Is Seidl's plan optimal for four particles with a Gaussian repulsion?

On a continuous line, the unit cells from x = 0 to 13 have constant densities ρ = A 0.2, B 0.2, C 0.5, D 0.4, E 0.3, F 0.5, G 0.4, H 0.3, J 0.3, K 0.1, L 0.3, M 0.4, P 0.1. Pairs at distance d repel with w = exp(−d²/9). V is the least mean repulsion of any plan, a joint distribution of the 4 positions with density ρ.

Bounds on V are rounded outwards (lower ones down, upper ones up), and percentages come from the printed numbers. Numbers after “at least” are rounded down, and those after “within” up, as is the constant κ.

With ∫xρ = 24.5 and ∫x²ρ ≈ 196.133, the mean d² of a pair is at most (2/3)(196.133 − 600.25/4) ≈ 30.71, which would need a fixed centre of mass. As w is falling and convex in d², V ≥ 0.197.

The running totals of ρ are 0.2, 0.4, 0.9, 1.3, 1.6, 2.1, 2.5, 2.8, 3.1, 3.2, 3.5, 3.9, 4. Seidl's plan puts particles where they reach t, t + 1, t + 2 and t + 3, for t uniform in (0, 1), moving linearly through
t | positions | repulsion, at the unrounded positions
0 | 0, 3.25, 5.8, 8.67 | 1.259
0.1 | 0.5, 3.5, 6, 9 | 1.305
0.2 | 1, 3.75, 6.25, 10 | 1.200
0.3 | 1.5, 4, 6.5, 10.33 | 1.268
0.4 | 2, 4.33, 6.75, 10.67 | 1.344
0.5 | 2.2, 4.67, 7, 11 | 1.313
0.6 | 2.4, 5, 7.33, 11.25 | 1.280
0.8 | 2.8, 5.4, 8, 11.75 | 1.214
0.9 | 3, 5.6, 8.33, 12 | 1.185
1 | 3.25, 5.8, 8.67, 13 | 1.053
Integrating over t gives V ≤ 1.24972. The plan would be optimal if w were convex in d, but w is concave below d ≈ 2.12. The tangent at d = 3.37 stays under w down to 0, and using it on that stretch makes w convex and gives V ≥ 1.19240. The two differ because neighbours come within 2.34.

A plan on cell centres becomes a continuous one, with the same distances, when all particles slide together across their cells. This one gives V ≤ 1.290:
probability | cells | d | repulsion, rounded
0.1 | ADFJ | 3, 5, 8, 2, 5, 3 | 0.3679 + 0.0622 + 0.0008 + 0.6412 + 0.0622 + 0.3679 = 1.5022
0.1 | ADGK | 3, 6, 9, 3, 6, 3 | 0.3679 + 0.0183 + 0.0001 + 0.3679 + 0.0183 + 0.3679 = 1.1404
0.2 | BEGL | 3, 5, 9, 2, 6, 4 | 0.3679 + 0.0622 + 0.0001 + 0.6412 + 0.0183 + 0.1690 = 1.2587
0.1 | CEGL | 2, 4, 8, 2, 6, 4 | 0.6412 + 0.1690 + 0.0008 + 0.6412 + 0.0183 + 0.1690 = 1.6395
0.2 | CFHM | 3, 5, 9, 2, 6, 4 | 0.3679 + 0.0622 + 0.0001 + 0.6412 + 0.0183 + 0.1690 = 1.2587
0.1 | CFJM | 3, 6, 9, 3, 6, 3 | 0.3679 + 0.0183 + 0.0001 + 0.3679 + 0.0183 + 0.3679 = 1.1404
0.1 | CFJP | 3, 6, 10, 3, 7, 4 | 0.3679 + 0.0183 + 1×10⁻⁵ + 0.3679 + 0.0043 + 0.1690 ≈ 0.9274
0.1 | DDHM | 0, 4, 8, 4, 8, 4 | 1.0000 + 0.1690 + 0.0008 + 0.1690 + 0.0008 + 0.1690 = 1.5086

For a lower bound, take any plan and round each coordinate up or down at random, independently and without bias, to a mesh of spacing h. That adds a variance of h²/6 on average, so if w″ ≤ κ the repulsion rises by at most κh²/6 for each pair, or κh² in all. Here w″ peaks at d² = 13.5, and κ = 0.0992 suffices. Whatever the plan, each cell's weight goes equally to its ends, giving node occupations m. So for any potential u on the nodes, the rounded plan costs at least the mesh bound, Σmu + min(repulsion − Σu), minimized over all their configurations. For h = 1, with an optimal u rounded:
x = 0, 1, 2, 3, 4, 5, 6, 7, 8, 9, 10, 11, 12, 13: m = 0.1, 0.2, 0.35, 0.45, 0.35, 0.4, 0.45, 0.35, 0.3, 0.2, 0.2, 0.35, 0.25, 0.05; u = 0.213, 0.456, 0.774, 1.092, 1.21, 1.224, 1.238, 1.12, 1.002, 0.791, 0.548, 0.334, 0.121, 0
Rounded down, Σmu is 3.4525 and the minimum is −2.1944, with particles at 3, 6, 8 and 12.

Finer meshes, with upper bounds from sliding plans across cells of side h (the best of which stands for V in gap/V), give
h | nodes | mesh bound | κh², rounded up | V ≥ | V ≤ | gap/V | time
1 | 14 | 1.258 | 0.100 | 1.158 | 1.290 | 11% | 0.02 s
1/2 | 27 | 1.250 | 0.025 | 1.225 | 1.261 | 2.9% | 0.03 s
1/4 | 53 | 1.2503 | 0.0062 | 1.2441 | 1.2518 | 0.62% | 0.3 s
1/8 | 105 | 1.24962 | 0.00155 | 1.24807 | 1.25015 | 0.17% | 4 s

The best of these bounds are 1.24807 ≤ V ≤ 1.24972, so Seidl's plan is within 0.14%, but not proved optimal. Changing the range in w = exp(−d²/s), and taking the better of the mesh h = 1/8 and the bounds from Seidl's plan:
s | V ≥ | V ≤ | Seidl's plan | which is
1 | 0.003623 | 0.003624 | 0.003624 | optimal, as the tangent at d = 1.13 leaves w unchanged at all its distances
4 | 0.4289 | 0.4290 | 0.4290 | optimal, as the tangent at d = 2.25 leaves w unchanged at all its distances
25 | 2.6639 | 2.6650 | 2.7126 | too high by at least 1.7%
81 | 4.3353 | 4.3360 | 4.4027 | too high by at least 1.5%